Ising model on the hyperoctagon lattice: how to share the energy among clusters

The infinite hyperoctagon lattice has sites (1,0,−1), (0,0,0), (−1,1,0), (0,−1,1), repeated with periods (2,2,2), (2,−2,2) and (−2,2,2), with metric R² = x² + y² + z². Each site has a spin σ = ±1, and H = Σ J σᵢσⱼ − Σ h σᵢ, counting each pair once, with couplings labelled by symmetry class.

class | R² | example | pairs per site
1 | 2 | (0,0,0) to (−1,1,0) | 3/2
2 | 6 | (2,1,−1) to (0,0,0) | 3

Bound the ground-state energy per site, E₀, for (J₁, J₂, h) = (6, 1, 2), (6, 1, 15) and (3, 1, 7).

With spatial averages M = ⟨σ⟩ and C = ⟨σᵢσⱼ⟩, the energy per site is E = (3/2)J₁C₁ + 3J₂C₂ − hM. If a cluster's energy ε averages to E over its symmetry images, then E₀ ≥ min ε. Equal shares divide each coefficient by the number of such terms in the cluster. Optimized shares, from a linear program, move weight between terms that are congruent under the lattice's symmetries. Consistent marginals also allow differences of congruent products that are not in H, which average to zero too. Every bound is checked exactly on all states. The clusters need not be nested, and a site's letter also stands for its value.

sites | cluster | terms in M, C₁, C₂ | states up to symmetry
4 | a (1,0,−1), b (0,0,0), c (−1,1,0), d (0,−1,1) | 4, 3, 3 | 8
6 | a (1,0,−1), b (−2,1,−1), c (0,0,0), d (−1,1,0), e (0,−1,1), f (−1,2,1) | 6, 5, 6 | 24
8 | a (1,0,−1), b (0,0,0), c (−1,1,0), d (0,−1,1), e (3,2,1), f (2,2,2), g (1,3,2), k (2,1,3) | 8, 6, 6 | 56
10 | a (1,−1,−2), b (1,0,−1), c (−2,1,−1), d (2,1,−1), e (0,0,0), f (−1,1,0), g (−1,−2,1), k (0,−1,1), l (−1,2,1), m (1,−1,2) | 10, 9, 12 | 208
12 | a (1,0,−1), b (2,1,−1), c (0,0,0), d (3,1,0), e (−1,−2,1), f (0,−1,1), g (3,2,1), k (4,3,1), l (1,−1,2), m (2,2,2), o (1,0,3), p (2,1,3) | 12, 12, 14 | 1120

The 4-site cluster can be checked by hand. The table below lists its states up to symmetry, with their sums of the terms in M, C₁, C₂, and their energies.
For (6, 1, 2), equal shares for (M, C₁, C₂) are (−1/2, 3, 1), which gives ε₁ ≥ −7. Adding (1/6)(a + c + d) − (1/2)b, which averages to 0, gives ε₁′ ≥ −6.
For (6, 1, 15), equal shares are (−15/4, 3, 1), which gives ε₂ ≥ −27/2. Adding (19/20)(a + c + d) − (57/20)b, which averages to 0, gives ε₂′ ≥ −39/5.
For (3, 1, 7), equal shares are (−7/4, 3/2, 1), which gives ε₃ ≥ −5. Adding (1/4)(a + c + d) − (3/4)b, which averages to 0, gives ε₃′ ≥ −7/2.

abcd | sums of its terms | 2ε₁ | 3ε₁′ | 4ε₂ | 5ε₂′ | 4ε₃ | 2ε₃′
++++ | 4, 3, 3 | 20 | 30 | −12 | −15 | 2 | 1
+++− | 2, 1, −1 | 2 | 2 | −22 | −37 | −12 | −7
++−− | 0, −1, −1 | −8 | −14 | −16 | −39 | −10 | −7
+−++ | 2, −3, 3 | −14 | −18 | −54 | −39 | −20 | −7
+−+− | 0, −1, −1 | −8 | −10 | −16 | −1 | −10 | −3
+−−− | −2, 1, −1 | 6 | 10 | 38 | 57 | 16 | 9
−+−− | −2, −3, 3 | −10 | −18 | 6 | −21 | 8 | 1
−−−− | −4, 3, 3 | 28 | 42 | 108 | 135 | 58 | 29

For (6, 1, 2), take σ = −1 only where 2x + y ≡ 0, 1 mod 4 (8-site cell). Its moments (M, C₁, C₂) are (0, −1, 1), so E₀ ≤ −6. The table gives a lowest state of each cluster under equal shares, and its lower bounds. Gaps, in brackets, are relative to the ordering energy (a uniformly random configuration’s energy minus this one’s), 6. Consistent marginals gain nothing over optimized shares on these clusters. An entry “same” repeats the bound to its left.

sites | lowest state | equal | optimized
4 | +−++ | −7 (17%) | −6
6 | ++−−++ | −106/15 (18%) | −6
8 | +−+++−++ | −7 (17%) | −6
10 | +−+++−+−++ | −34/5 (13%) | −6
12 | +−−+−+−+−++− | −6 | same

So E₀ = −6. On 4 sites equal shares pick +−++, which, averaged over the cluster's symmetries, gives ⟨b⟩ = −1 but ⟨a⟩ = 1, although these are congruent.

For (6, 1, 15), take σ = −1 only where 3x + 2y − z ≡ 0, 1 mod 8 (8-site cell). Its moments are (1/4, −1/2, 1/6), so E₀ ≤ −31/4. Gaps, in brackets, are relative to the ordering energy, 31/4. Consistent marginals gain nothing over optimized shares on these clusters.

sites | lowest state | equal | optimized
4 | +−++ | −27/2 (74%) | −39/5 (0.65%)
6 | ++−−++ | −57/5 (47%) | −39/5 (0.65%)
8 | +−+++−++ | −27/2 (74%) | −39/5 (0.65%)
10 | +−+++−+−++ | −12 (55%) | −39/5 (0.65%)
12 | +−+++−−++++− | −68/7 (25%) | −39/5 (0.65%)

So −39/5 ≤ E₀ ≤ −31/4.

For (3, 1, 7), take σ = −1 only where x + y ≡ 3 mod 4 (4-site cell). Its moments are (1/2, 0, 0), so E₀ ≤ −7/2. Gaps, in brackets, are relative to the ordering energy, 7/2. Consistent marginals gain nothing over optimized shares on these clusters.

sites | lowest state | equal | optimized
4 | +−++ | −5 (43%) | −7/2
6 | ++−−++ | −181/30 (72%) | −7/2
8 | +−+++−++ | −5 (43%) | −7/2
10 | ++++−++−++ | −47/10 (34%) | −7/2
12 | ++−−++−+++−+ | −367/84 (25%) | −7/2

So E₀ = −7/2.

The linear programs for the two largest clusters took 0.09 s on 10 sites and 0.4 s on 12 sites.